Stark shift of bromodisilane at 80 kV/cm

Treat bromodisilane (SMILES [SiH3][SiH2]Br) as a rigid rotor with principal axes a, b and c, ignoring nuclear spin. Its calculated dipole (B3LYP/def2-SVPD) is 1.46 D along the a axis and 0.57 D along the b axis. With no angular momentum about the field, a state is a function of the field's direction n = (x, y, z) in the frame (a, b, c). In GHz, with its rounded rotational constants, a coupling of 0.5034 per D·kV/cm and L = −i n×∇ on the unit sphere,

H = 9.23 L_x² + 1.48 L_y² + 1.32 L_z² − 58.8x − 23y.

Bound its lowest eigenvalue E, and how well 80 kV/cm orients the dipole. All claims are about this model, not about experiment.

Bounds, including derived ones and any figure marked "at least", are rounded outwards (lower ones down, upper ones up), and the field term's minimum is rounded down. Gaps and percentages come from the printed bounds.

The field term alone gives E ≥ −63.1383. To use the kinetic energy, take Barta's bound E ≥ min Hψ/ψ with ψ = exp(k·n). The linear part of this local energy is (2.8k_x − 58.8)x + (10.55k_y − 23)y, when k_z = 0, and the rest is −9.23(n×k)_x² − 1.48(n×k)_y² − 1.32(n×k)_z². Cancelling the linear part, with k ≈ (21, 2.18, 0), proves E ≥ −697, worse than before. The better choice k = (3.7, 0.9, 0) has

Hψ/ψ ≈ −48.44x − 13.505y − 1.069x² + 8.791xy − 18.071y² − 27.738z².

Add 27.74(x² + y² + z² − 1), which is zero, and complete the squares:

26.67(x + 0.1648y − 0.9081)² + 8.945(y − 0.3087)² + 0.0025z² − 50.587.

Done in exact fractions, this gives E ≥ −50.59.

From above, k = (4.3, 1.07, 0) has |⟨n⟩| = coth 2|k| − 1/(2|k|) = 0.8871620, with |k| = 4.431129, and energy (0.8871620/4.431129)(1.4·4.3² + 5.275·1.07² − 58.8·4.3 − 23·1.07). Hence E ≤ −49.156.

For a convergent ladder, keep the spherical harmonics up to J, and within the rest replace the field term by its minimum, about −63.1383. That lowers H and leaves only shell J + 1 coupled; higher shells lie above 1.32(J + 2)(J + 3) − 63.1383. At J = 0 the coupled levels solve E = −58.8²/[3(−60.34 − E)] − 23²/[3(−52.59 − E)], the rest of shell 1 lies at −52.43, and the bound is the least of all these.

J | lower | Ritz (upper) | gap/|E| | time
0 | −77 | 0 | 157% | 4 ms
1 | −72 | −34 | 77% | 4 ms
2 | −65 | −44 | 43% | 5 ms
3 | −55.1 | −48.1 | 14% | 6 ms
4 | −49.68 | −49.02 | 1.3% | 8 ms
5 | −49.219 | −49.175 | 0.089% | 9 ms
6 | −49.1947 | −49.1921 | 0.0053% | 10 ms
7 | −49.19355 | −49.19344 | 0.00022% | 10 ms
8 | −49.193506 | −49.193502 | 8.1×10⁻⁶% | 20 ms

So the exponentials miss E by 2.8% from below and 0.076% from above, and the ladder passes them at J = 4 and J = 5. Second-order perturbation theory, −(58.8²/2.8 + 23²/10.55)/3 = −428, is too low by at least 370. Harmonic libration about the field, with quanta 12.91 and 17.80, gives half their sum less 63.1383, or −47.78, too high by at least 1.4. Taken alone, the dipole along a gives [−46.681, −46.680] and the dipole along b gives [−10.601, −10.600]; their sum is too low by at least 8.0.

E is concave in the field, and its slope against the relative field is −√(58.8² + 23²)⟨cos⟩, for the angle between dipole and field. At 79.2 and 80.8 kV/cm it is at least −48.63857 and −49.74882, against at most −49.1935 midway. So (−48.63857 + 49.1935)/0.01 ≤ √(58.8² + 23²)⟨cos⟩ ≤ (−49.1935 + 49.74882)/0.01, and for bromodisilane ⟨cos⟩ lies in [0.87891, 0.87954]. The last Ritz state has ⟨n⟩ = (0.859, 0.218, 0), uncertified, for a dipole along (0.931, 0.364, 0). The next eigenvalue of this H, 2.8 above E without a field, lies in [−32.02784, −32.02761] by the last row's matrices, which is 17.1656 to 17.1659 above it.

Gaps and ratios use the printed bounds unless stated. Intermediate decimals and uncertified values are each rounded from full precision. The comparisons with E use the table's best bounds, which are tighter than the worked exponentials'.